Which occupied and virtual blocks of T1 and T2 matter: 8 electrons in 6 orbitals of methyl hydroperoxide with its C–O2–O3–H7 dihedral at 150°

Methyl hydroperoxide (CH₄O₂, SMILES COO, with its heavy atoms numbered from the left), turned about its O2–O3 bond so that the dihedral C–O2–O3–H7 is 150° (from 180°). Bond lengths in Å: C–O2 1.40; O2–O3 1.43. We keep 8 electrons in 6 localized RHF/cc-pVDZ orbitals, and freeze the other 18. Filled in the mean field: 1 = σ(C–O2), 2 = sp(O2), 3 = σ(O2–O3), 4 = p(O2). Empty: 5 = σ*(O2–O3), 6 = σ*(C–O2).

H = Σ h_pq E_pq + ½ Σ (pq|rs)(E_pq E_rs − δ_qr E_ps), where E_pq = a_p†a_q + b_p†b_q, and a and b annihilate up and down electrons. Our bounds are for this finite model, defined by these rounded integrals, with h_pq = h_qp, (pq|rs) = (qp|rs) = (rs|pq) and all others zero. Repulsion integrals under 15 were replaced by their mean field. All energies are in millihartree.
h11 = −5252, h22 = −5321, h33 = −4738, h44 = −5050, h55 = −4085, h66 = −3565, h12 = −345, h13 = −244, h14 = −3, h15 = −42, h16 = 980, h23 = −266, h25 = −17, h26 = −25, h34 = −1, h35 = −975, h36 = −26, h56 = −64
(11|11) = 854, (11|22) = 579, (11|33) = 512, (11|44) = 664, (11|55) = 526, (11|66) = 694, (22|22) = 907, (22|33) = 544, (22|44) = 735, (22|55) = 580, (22|66) = 507, (33|33) = 744, (33|44) = 565, (33|55) = 702, (33|66) = 430, (44|44) = 788, (44|55) = 583, (44|66) = 548, (55|55) = 714, (55|66) = 444, (66|66) = 654
(12|12) = 24, (13|13) = 30, (14|14) = 65, (15|15) = 30, (16|16) = 174, (23|23) = 37, (24|24) = 108, (25|25) = 58, (26|26) = 35, (34|34) = 28, (35|35) = 223, (36|36) = 15, (45|45) = 28, (46|46) = 26, (56|56) = 19
(11|12) = 32, (11|16) = −114, (11|25) = −27, (11|26) = −51, (11|35) = 160, (11|36) = −20, (22|15) = −25, (22|16) = −167, (22|25) = −17, (22|26) = 42, (22|35) = 192, (22|36) = 35, (22|56) = 51, (33|13) = 47, (33|15) = 35, (33|16) = −117, (33|23) = 45, (33|25) = 62, (33|26) = 19, (44|12) = 36, (44|13) = 19, (44|16) = −176, (44|23) = 21, (44|35) = 184, (44|56) = 20, (55|13) = 32, (55|15) = 24, (55|16) = −133, (55|23) = 28, (55|25) = 45, (66|16) = −26, (66|25) = −17, (66|26) = −43, (66|35) = 125, (66|36) = −18
(12|16) = −24, (12|23) = −16, (12|25) = −21, (12|26) = −20, (13|15) = 28, (13|16) = −17, (13|25) = 17, (13|56) = −18, (14|24) = 49, (14|34) = 16, (14|46) = −33, (15|25) = 19, (15|36) = −15, (15|56) = −21, (16|35) = −71, (23|25) = 43, (23|26) = 21, (23|35) = 18, (24|34) = 23, (24|45) = 18, (24|46) = −21, (25|26) = 25, (34|45) = 26

We want the energy E of the lowest singlet to within 0.07, using only some blocks of the three-index conditions. A block takes each factor from one class of the mean field's orbitals: occupied (o), {1,2,3,4}; virtual (v), {5,6}. The variational 2-RDM (two-electron reduced density matrix) lower bound, or bootstrap, is a semidefinite program. Its unknowns are the one- and two-body moments (expectation values), and it minimizes ⟨H⟩ under conditions that the true state meets. The moments that it finds, the minimizer, need not be those of any state. They can be taken real, and averaged over spin rotations. We start with the sum rules ⟨N⟩ = 8, ⟨E_pq N⟩ = 8⟨E_pq⟩ and ⟨S²⟩ = 0, and with ⟨O†O⟩ ≥ 0 for every O that removes two electrons (the P condition), adds two (Q) or moves one (G). At each step we try further conditions, shortlist them, and from that list keep the cheapest that meets the target, or else the cheapest that gains at least nine tenths as much as the best. A new block can be a matrix of its own, or share one with other blocks, which adds the entries between them. If it joins the last matrix that we kept, we count only the rise in cost.

For orbital 1, say, α1 = a1†a1, β1 = b1†b1, α1′ = 1 − α1, n1 = E11, m1 = 2 − n1, S1 is its spin, and z1 and d1 project on zero and double occupation. A configuration lists the number of electrons in each orbital. The upper bound comes from a trial state, here the lowest singlet eigenvector, at −23674.756. Its main configurations, with their weights rounded down, are 222200 96.6%, 220220 2.0%, 022202 0.64%, 121211 0.25%, 211220 0.08%, 202220 0.07%. Numbers are computed in floating point unless they are called proved. Proved bounds are rounded outwards. Unproved energies and gains can be off by 1 in their last digit, as we round them so that they add up. Working uses the printed numbers, an expectation value given without working uses the unrounded moments, and a 0 may be a small number rounded.

Step 1. P, Q and G give −23677.190, which leaves a gap of 2.434. We show a few of the moments, rounded, in units of 10⁻⁴. We mostly pick ones that differ a lot from the trial state's, or that a test below depends on.
moment | meaning | trial state | minimizer
d6 | σ*(C–O2) doubly occupied | 77 | 87
m1m3 | holes in σ(C–O2) times holes in σ(O2–O3) | 35 | 88
m1n5 | holes in σ(C–O2) times electrons in σ*(O2–O3) | 42 | 114
n5n6 | electrons in σ*(O2–O3) times electrons in σ*(C–O2) | 39 | 141
E61² | a pair from σ(C–O2) to σ*(C–O2) | −1626 | −1716
E51E63 | electrons from σ(C–O2) to σ*(O2–O3) and from σ(O2–O3) to σ*(C–O2) | −97 | 139
E63E15 | electrons from σ(O2–O3) to σ*(C–O2) and from σ*(O2–O3) to σ(C–O2) | 1 | 16
Against the trial state, the minimizer changes the terms of H that move no electrons by +3.75. Among the others, it saves most on moving a pair from σ(C–O2) to σ*(C–O2) (−1.57), then two electrons from σ(C–O2) and σ(O2–O3) to σ*(O2–O3) and σ*(C–O2) (−1.28), then a pair from σ(O2–O3) to σ*(O2–O3) (−1.20).
With K = n5 + n6 electrons excited, ⟨K(K − 1)⟩/⟨K⟩ would be 1 for double excitations alone. It is 1.03 in the trial state and 1.30 in the minimizer, whose excitations come in larger bunches.

To find the numbered tests, we scan thousands of simple three-index inequalities at the minimizer, and pick a few that it breaks, favouring short ones with a large estimated gain.

Erdahl's T2 condition is ⟨O†O + OO†⟩ ≥ 0 for any sum O of products of a creator followed by two annihilators. The three-body terms cancel. T2′ extends T2 by letting each of its two squares add its own single annihilators, on any of the same orbitals, to O.
(1) This tests the amplitude for moving two electrons from σ(O2–O3) and σ*(O2–O3) to σ(C–O2) and σ*(C–O2) with the T2′ operators u = E36a1, v = a1E15 and w = m1a5, writing (u,v) for ⟨u†v + vu†⟩.
(u,u) = ⟨m1 − ½ m1m3 − ½ m1n6 + ½ m3n6 − 2 S3·S6⟩ = 184 − ½(88) − ½(345) + ½(100) − 2(14) = −10.5, which is already impossible
(v,v) = ⟨m1 − z1 − 2 S1·S5⟩ = 184 − 77 − 2(12) = 83
(w,w) = ⟨m1 + 2 z1⟩ = 184 + 2(77) = 338
(u,v) = ⟨E63E15⟩ = 16
(u,w) = ⟨½ E63E15⟩ = ½(16) = 8
(v,w) = ⟨½ m1 + z1⟩ = ½(184) + 77 = 169
For O = 2u − 2v + w, (O,O) = 4(−10.5) + 4(83) + 338 − 8(16) + 4(8) − 4(169) = −144, which is impossible. The trial state gives 68.

(2) This tests the amplitude for moving two electrons from σ(O2–O3) and σ*(O2–O3) to σ(C–O2) and σ*(C–O2) with the T2 operators u = b6†a5a6, v = b3†a1a6 and w = b3†a3a5.
(u,u) = ⟨α5α6β6′ + α5′α6′β6⟩ = ⟨½ n6 − d6 + ⅔ S5·S6⟩ = ½(204) − 87 + ⅔(−22) ≈ 0.3
(v,v) = ⟨α1β3′α6 + α1′β3α6′⟩ = ⟨½ m1 − ¼ m1m3 − ¼ m1n6 + ¼ m3n6 + ⅓ S1·S3 + ⅓ S1·S6 + ⅓ S3·S6⟩ = ½(184) − ¼(88) − ¼(345) + ¼(100) + ⅓(−17) + ⅓(−14) + ⅓(14) ≈ 3.1
(w,w) = ⟨α3β3′α5 + α3′β3α5′⟩ = ⟨½ m3 − z3 + ⅔ S3·S5⟩ = ½(473) − 220 + ⅔(−13) ≈ 7.8
(u,v) = ⟨−a1†b6†b3a5⟩ = ⟨−⅙ E13E65 − ⅓ E63E15⟩ = −⅙(15) − ⅓(16) ≈ −7.8
(u,w) = ⟨a3†b6†b3a6⟩ = ⟨−⅔ S3·S6⟩ = −⅔(14) ≈ −9.3
(v,w) = ⟨a1†a6†a5a3⟩ = ⟨⅙ E13E65 − ⅙ E63E15⟩ = ⅙(15) − ⅙(16) ≈ −0.2
For O = 3u + 2v + w, (O,O) = 9(0.3) + 4(3.1) + 7.8 + 12(−7.8) + 6(−9.3) + 4(−0.2) ≈ −127, which is impossible. The trial state gives 31.

T1 is like T2, but for products of three annihilators.
A condition's cost is its number of Lagrange multipliers: one for an equation or inequality, and r(r + 1)/2 for each spin block with r rows, which makes 2034 for P, Q and G. Its least eigenvalue is that of its matrix at the current minimizer, in the moments' units, with a row for each distinct product of operators. Its gain is the rise in the bound when we add it and solve again.
condition | cost | least eigenvalue | gain
T1 on ooo | 220 | 9670 | 0.000
T1 on oov | 606 | −12 | 0.274
T1 on ovv | 146 | −7.0 | 0.083
T1 on vvv | 3 | 9689 | 0.000
T2 on o†oo | 2380 | −1.9 | 0.046
T2 on o†ov | 2608 | −20 | 0.922
T2 on o†vv | 146 | 9668 | 0.000
T2 on v†oo | 606 | 9654 | 0.000
T2 on v†ov | 664 | −18 | 0.472
T2 on v†vv | 39 | −1.2 | 0.006
We keep T2 on o†ov, and the gap falls to 1.512.

Step 2.
moment | meaning | trial state | minimizer
m1n5 | holes in σ(C–O2) times electrons in σ*(O2–O3) | 42 | 86
m1n6 | holes in σ(C–O2) times electrons in σ*(C–O2) | 305 | 322
n5n6 | electrons in σ*(O2–O3) times electrons in σ*(C–O2) | 39 | 106
E51E56 | electrons from σ(C–O2) to σ*(O2–O3) and from σ*(C–O2) to σ*(O2–O3) | −1 | 13
E51E63 | electrons from σ(C–O2) to σ*(O2–O3) and from σ(O2–O3) to σ*(C–O2) | −97 | 45
⟨K(K − 1)⟩/⟨K⟩ is 1.20, against 1.03 in the trial state.

(3) This tests the amplitude for moving two electrons from σ(C–O2) and σ*(O2–O3) to σ(O2–O3) and σ*(C–O2) with the T2 operators u = E31a6, v = E51a6 and w = E56a6.
(u,u) = ⟨m1 − ½ m1m3 − ½ m1n6 + ½ m3n6 − 2 S1·S3⟩ = 54.7
(v,v) = ⟨n6 + ½ m1n5 − ½ m1n6 − ½ n5n6 − 2 S1·S5⟩ = 13.6
(w,w) = ⟨½ n5 + d6 − ½ n5n6⟩ = 290.1
(u,v) = ⟨−½ E53n6 + E51E13⟩ = −18.5
(u,w) = ⟨½ E31E65⟩ = 113
(v,w) = ⟨½ E61n6 + ½ E51E65⟩ = −4.7
For O = 3u + 3v − w, (O,O) = 9(54.7) + 9(13.6) + 290.1 + 18(−18.5) − 6(113) − 6(−4.7) = −78, which is impossible. The trial state gives 276.

(4) This tests the amplitude for moving two electrons from σ(C–O2) and σ*(C–O2) to σ*(O2–O3) with the T2 operators u = b5†a1a6, v = b6†a5a6 and w = b5†a2a6.
(u,u) = ⟨α1β5′α6 + α1′β5α6′⟩ = ⟨½ n6 + ¼ m1n5 − ¼ m1n6 − ¼ n5n6 + ⅓ S1·S5 + ⅓ S1·S6 + ⅓ S5·S6⟩ = ½(198) + ¼(86) − ¼(322) − ¼(106) + ⅓(7) + ⅓(−15) + ⅓(−16) = 5.5
(v,v) = ⟨α5α6β6′ + α5′α6′β6⟩ = ⟨½ n6 − d6 + ⅔ S5·S6⟩ = ½(198) − 82 + ⅔(−16) ≈ 6.3
(w,w) = ⟨α2β5′α6 + α2′β5α6′⟩ = ⟨½ n6 + ¼ m2n5 − ¼ m2n6 − ¼ n5n6 + ⅓ S2·S5 + ⅓ S2·S6 + ⅓ S5·S6⟩ = ½(198) + ¼(76) − ¼(50) − ¼(106) + ⅓(−1) + ⅓(−1) + ⅓(−16) = 73
(u,v) = ⟨−a5†b5†b6a1⟩ = ⟨−½ E51E56⟩ = −½(13) = −6.5
(u,w) = ⟨−a2†a1β5 + a2†a1α6⟩ = ⟨−⅓ E21n5 + ⅙ E21n6 − ⅙ E51E25 − ⅙ E61E26⟩ = −⅓(−1) + ⅙(65) − ⅙(2) − ⅙(−38) ≈ 17.2
(v,w) = ⟨−a5†b5†b6a2⟩ = ⟨−½ E52E56⟩ = −½(−7) = 3.5
For O = 4u + 3v − w, (O,O) = 16(5.5) + 9(6.3) + 73 + 24(−6.5) − 8(17.2) − 6(3.5) ≈ −97, which is impossible. The trial state gives 156.

From here on we list a block on its own only if its least eigenvalue is negative, and among the six lowest for single blocks. We try only a few shared matrices: up to five that add a block to the last matrix that we kept and, from step 3, up to two that pair new blocks of the other type, T1 or T2. Where there are more to choose from, we compare their least eigenvalues, and favour low ones. We solve with 14 conditions, and list 8.
condition | cost | least eigenvalue | gain
T1 on oov | 606 | −2.8 | 0.054
T2 on o†oo | 2380 | −0.14 | 0.000
T2 on v†ov | 664 | −2.6 | 0.027
T2 on o†ov and o†oo in one matrix | 7244 | −3.8 | 0.275
T2 on o†ov and o†vv in one matrix | 1298 | −1.3 | 0.082
T2 on o†ov and v†oo in one matrix | 3038 | −5.3 | 0.490
T2 on o†ov and v†ov in one matrix | 3224 | −9.9 | 0.537
T2 on o†ov and v†vv in one matrix | 615 | −2.3 | 0.053
The last addition has cut the gain of T2 on v†ov from 0.472 to 0.027. We keep T2 on o†ov and v†oo in one matrix, and the gap falls to 1.022.

Step 3.
moment | meaning | trial state | minimizer
m1n5 | holes in σ(C–O2) times electrons in σ*(O2–O3) | 42 | 67
m3n6 | holes in σ(O2–O3) times electrons in σ*(C–O2) | 37 | 58
n5n6 | electrons in σ*(O2–O3) times electrons in σ*(C–O2) | 39 | 79
E53 | an electron from σ(O2–O3) to σ*(O2–O3) | 3 | 67
E61E53 | electrons from σ(C–O2) to σ*(C–O2) and from σ(O2–O3) to σ*(O2–O3) | 912 | 963

We solve with 14 conditions, and list 9.
condition | cost | least eigenvalue | gain
T1 on oov | 606 | −0.48 | 0.001
T2 on o†oo | 2380 | −0.01 | 0.000
T2 on v†ov | 664 | −1.1 | 0.004
T2 on o†ov, v†oo and o†oo in one matrix | 9580 | −5.2 | 0.396
T2 on o†ov, v†oo and o†vv in one matrix | 1858 | −1.8 | 0.148
T2 on o†ov, v†oo and v†ov in one matrix | 4440 | −11 | 0.602
T2 on o†ov, v†oo and v†vv in one matrix | 895 | −2.4 | 0.172
T1 on oov and ovv in one matrix | 1312 | −9.3 | 0.189
T1 on ooo and ovv in one matrix | 702 | −2.0 | 0.043
We keep T2 on o†ov, v†oo and v†ov in one matrix, and the gap falls to 0.420.

Step 4.
moment | meaning | trial state | minimizer
n6 | electrons in σ*(C–O2) | 185 | 193
m4n6 | holes in p(O2) times electrons in σ*(C–O2) | 8 | 16
n5n6 | electrons in σ*(O2–O3) times electrons in σ*(C–O2) | 39 | 54
E21 | an electron from σ(C–O2) to sp(O2) | 26 | 29
E61E53 | electrons from σ(C–O2) to σ*(C–O2) and from σ(O2–O3) to σ*(O2–O3) | 912 | 941
Against the trial state, the minimizer changes the terms of H that move no electrons by +1.31. Among the others, it saves most on moving two electrons from σ(C–O2) and σ(O2–O3) to σ*(O2–O3) and σ*(C–O2) (−0.37), then an electron from σ(C–O2) to sp(O2) (−0.21), then an electron from σ(O2–O3) to σ*(O2–O3) (−0.17).

We solve with 12 conditions, and list 5.
condition | cost | least eigenvalue | gain
T2 on o†ov, v†oo, v†ov and o†oo in one matrix | 12012 | −2.1 | 0.201
T2 on o†ov, v†oo, v†ov and o†vv in one matrix | 2434 | −1.1 | 0.097
T2 on o†ov, v†oo, v†ov and v†vv in one matrix | 1183 | −2.0 | 0.169
T1 on ooo and ovv in one matrix | 702 | −1.9 | 0.069
T1 on oov and ovv in one matrix | 1312 | −1.0 | 0.011
The last addition has raised the gain of T1 on ooo and ovv in one matrix from 0.043 to 0.069. We keep T2 on o†ov, v†oo, v†ov and o†oo in one matrix, and the gap falls to 0.219.

Step 5. The unit is now 10⁻⁵.
moment | meaning | trial state | minimizer
m2 | holes in sp(O2) | 423 | 441
n6 | electrons in σ*(C–O2) | 1845 | 1885
S5·S6 | spin correlation of σ*(O2–O3) and σ*(C–O2) | −130 | −139
E61² | a pair from σ(C–O2) to σ*(C–O2) | −16260 | −16327
E61E53 | electrons from σ(C–O2) to σ*(C–O2) and from σ(O2–O3) to σ*(O2–O3) | 9118 | 9363

We solve with 10 conditions, and list 4.
condition | cost | least eigenvalue | gain
T2 on o†ov, v†oo, v†ov, o†oo and o†vv in one matrix | 3554 | −13 | 0.143
T2 on o†ov, v†oo, v†ov, o†oo and v†vv in one matrix | 1743 | −11 | 0.128
T1 on ooo and ovv in one matrix | 702 | −3.4 | 0.009
T1 on oov and ovv in one matrix | 1312 | 2.1 | 0.000
We keep T2 on o†ov, v†oo, v†ov, o†oo and o†vv in one matrix, and the gap falls to 0.076.

Step 6.
moment | meaning | trial state | minimizer
n6 | electrons in σ*(C–O2) | 1845 | 1862
S1·S3 | spin correlation of σ(C–O2) and σ(O2–O3) | −117 | −121
S5·S6 | spin correlation of σ*(O2–O3) and σ*(C–O2) | −130 | −138
E61² | a pair from σ(C–O2) to σ*(C–O2) | −16260 | −16279
E61E53 | electrons from σ(C–O2) to σ*(C–O2) and from σ(O2–O3) to σ*(O2–O3) | 9118 | 9207

We solve with 8 conditions, and list 3.
condition | cost | least eigenvalue | gain
T2 on o†ov, v†oo, v†ov, o†oo, o†vv and v†vv in one matrix | 1879 | −2.8 | 0.041
T1 on ooo and ovv in one matrix | 702 | −1.9 | 0.003
T1 on oov and ovv in one matrix | 1312 | 0.59 | 0.000
We keep T2 on o†ov, v†oo, v†ov, o†oo, o†vv and v†vv in one matrix, and the gap falls to 0.035.

These six additions cost 27531, and meet the target. For comparison, P, Q and G would leave 1.257 with all of T1 at a cost of 2695, or 0.035 with all of T2′ at a cost of 30201.

For the conditions that we kept, the Lagrange multipliers write H as a constant plus terms with nonnegative expectation values (a sum-of-squares certificate, too long to print). Rounding them and the trial state, checking in exact arithmetic and rounding the result outwards proves −23674.792 ≤ E ≤ −23674.756.
Evaluating the certificate in the trial state shows where the remaining gap is, rounded so as to add up: 0.001 in Q, 0.001 in G and 0.033 in T2 on o†ov, v†oo, v†ov, o†oo, o†vv and v†vv in one matrix. The other condition has under 0.001.